The magnetization curve of the spin-(½, 1) Heisenberg asymmetric sawtooth chain

Each cell n ∈ ℤ has spins aₙ and bₙ of lengths ½ and 1 (ħ = 1), and

H = H₀ − h Sᶻ_total, with H₀ = Σₙ [−aₙ·bₙ + 2 bₙ·aₙ₊₁ + 0.5 aₙ·aₙ₊₁].

Bound M, the ground state's Sᶻ per cell, for h ≥ 0.

Bounds on energies, M and h are rounded outwards (lower ones down, upper ones up). Widths come from the printed bounds.

Let e(h) be the ground-state energy per cell. At h = 1.8, the translates of

K = −0.45 a₂·b₂ − 0.55 a₃·b₃ + 0.3 b₁·a₂ + 1.35 b₂·a₃ + 0.35 b₃·a₄ + 0.25 a₂·a₃ + 0.25 a₃·a₄ − 0.1 aᶻ₂ − 1.2 aᶻ₃ − 0.5 aᶻ₄ − 0.25 bᶻ₁ − 1.05 bᶻ₂ − 0.5 bᶻ₃

add up to H. The lowest sectors of K begin at −2.816 for total Sᶻ = ½ (48 states), −3.04202 for 3/2 (35), −3.030 for 5/2 (18) and −2.876 for 7/2 (6). So e(1.8) ≥ −3.043.

Below, L ≤ e comes in the same way from clusters of up to seven spins, with the best added operator that cancels between translates. These are separate certificates, which are not printed, and L(1.8) = −3.0138 improves on the bound from K. A matrix-product state with ⟨H₀⟩ ≤ ε and magnetization m (both rounded safely) gives e ≤ U = ε − hm, rounded up. Reversing all spins shows that M ≥ 0 for h > 0. A ground state at h is a trial state at h′, so (h′ − h)M ≤ U(h) − L(h′), and the best h′ on each side gives the last column. A cluster certificate proves M = 1.5 for h > 3.501.

h | ε | m | U | L | proved M
0 | −2.3456 | 0 | −2.3456 | −2.374 | within ±0.11
0.3 | −2.3263 | 0.115 | −2.3608 | −2.377 | 0 to 0.27
0.6 | −2.2349 | 0.3134 | −2.4229 | −2.44 | 0.15 to 0.47
0.9 | −2.1066 | 0.5 | −2.5566 | −2.5638 | 0.38 to 0.51
1.2 | −2.1066 | 0.5 | −2.7066 | −2.7138 | 0.476 to 0.512
1.5 | −2.1066 | 0.5 | −2.8566 | −2.8638 | 0.488 to 0.524
1.8 | −2.1066 | 0.5 | −3.0066 | −3.0138 | 0.49 to 0.65
2.1 | −1.7419 | 0.6838 | −3.1778 | −3.2 | 0.54 to 0.85
2.4 | −1.3805 | 0.8448 | −3.408 | −3.431 | 0.69 to 1.02
2.7 | −1.0234 | 0.985 | −3.6829 | −3.712 | 0.83 to 1.13
3 | −0.6429 | 1.1184 | −3.9981 | −4.02 | 0.95 to 1.28
3.3 | −0.1672 | 1.2691 | −4.3552 | −4.38 | 1.11 to 1.40
3.6 | 0.625 | 1.5 | −4.775 | −4.775 | 1.5

The trial energy −2.1066 − 0.5h exceeds L(0.9) by at most 0.0072 and L(1.8) by at most 0.0072, so 0.5 − 0.0072/(h − 0.9) ≤ M ≤ 0.5 + 0.0072/(1.8 − h) in between. For 1.125 ≤ h ≤ 1.575, this keeps M within 0.468 to 0.532, where 1/2 is 1/3 of saturation. The trial state at h = 0.9 has, averaged over n, ⟨aᶻₙ⟩ = −0.035, ⟨bᶻₙ⟩ = 0.535, ⟨aₙ·bₙ⟩ = 0.230, ⟨bₙ·aₙ₊₁⟩ = −0.903 and ⟨aₙ·aₙ₊₁⟩ = −0.142.

At h = 1.5, the rows 0.9 and 1.8 give (−2.5638 + 2.8566)/0.6 ≤ M ≤ (−2.8566 + 3.0138)/0.3. That interval depends on the cluster (a run of sites in the order a₁, b₁, a₂, …) as follows.

best of up to three clusters of each length, by the sum of both L | L(0.9) | L(1.8) | M(1.5) | width, as a part of saturation | time
a₁b₁a₂ | −2.724 | −3.165 | 0.22 to 1.03 | 54% | 0.06 s
b₁…a₃ | −2.656 | −3.106 | 0.33 to 0.84 | 34% | 0.1 s
b₁…b₃ | −2.581 | −3.031 | 0.45 to 0.59 | 9.3% | 0.2 s
a₁…b₃ | −2.576 | −3.026 | 0.467 to 0.565 | 6.5% | 0.4 s
first table (up to 7 spins) | −2.5638 | −3.0138 | 0.488 to 0.524 | 2.4% | 2 s

The rounded table can't prove an exactly flat plateau, but it limits how wide one can be. A state of magnetization M has ⟨H₀⟩ ≥ L + hM for every row of the first table. To be a ground state it must lie at or below every trial energy, which is possible only between the fields listed here for chosen values of M.

M | ⟨H₀⟩ ≥ | lowest h | highest h
0 | −2.374 | 0 | (−2.3263 + 2.374)/0.115 ≤ 0.42
1/2 | −2.1138 | (−2.1138 + 2.2349)/(0.5 − 0.3134) ≥ 0.64 | (−1.7419 + 2.1138)/(0.6838 − 0.5) ≤ 2.03
1 | −1.012 | (−1.012 + 1.3805)/(1 − 0.8448) ≥ 2.37 | (−0.6429 + 1.012)/(1.1184 − 1) ≤ 3.12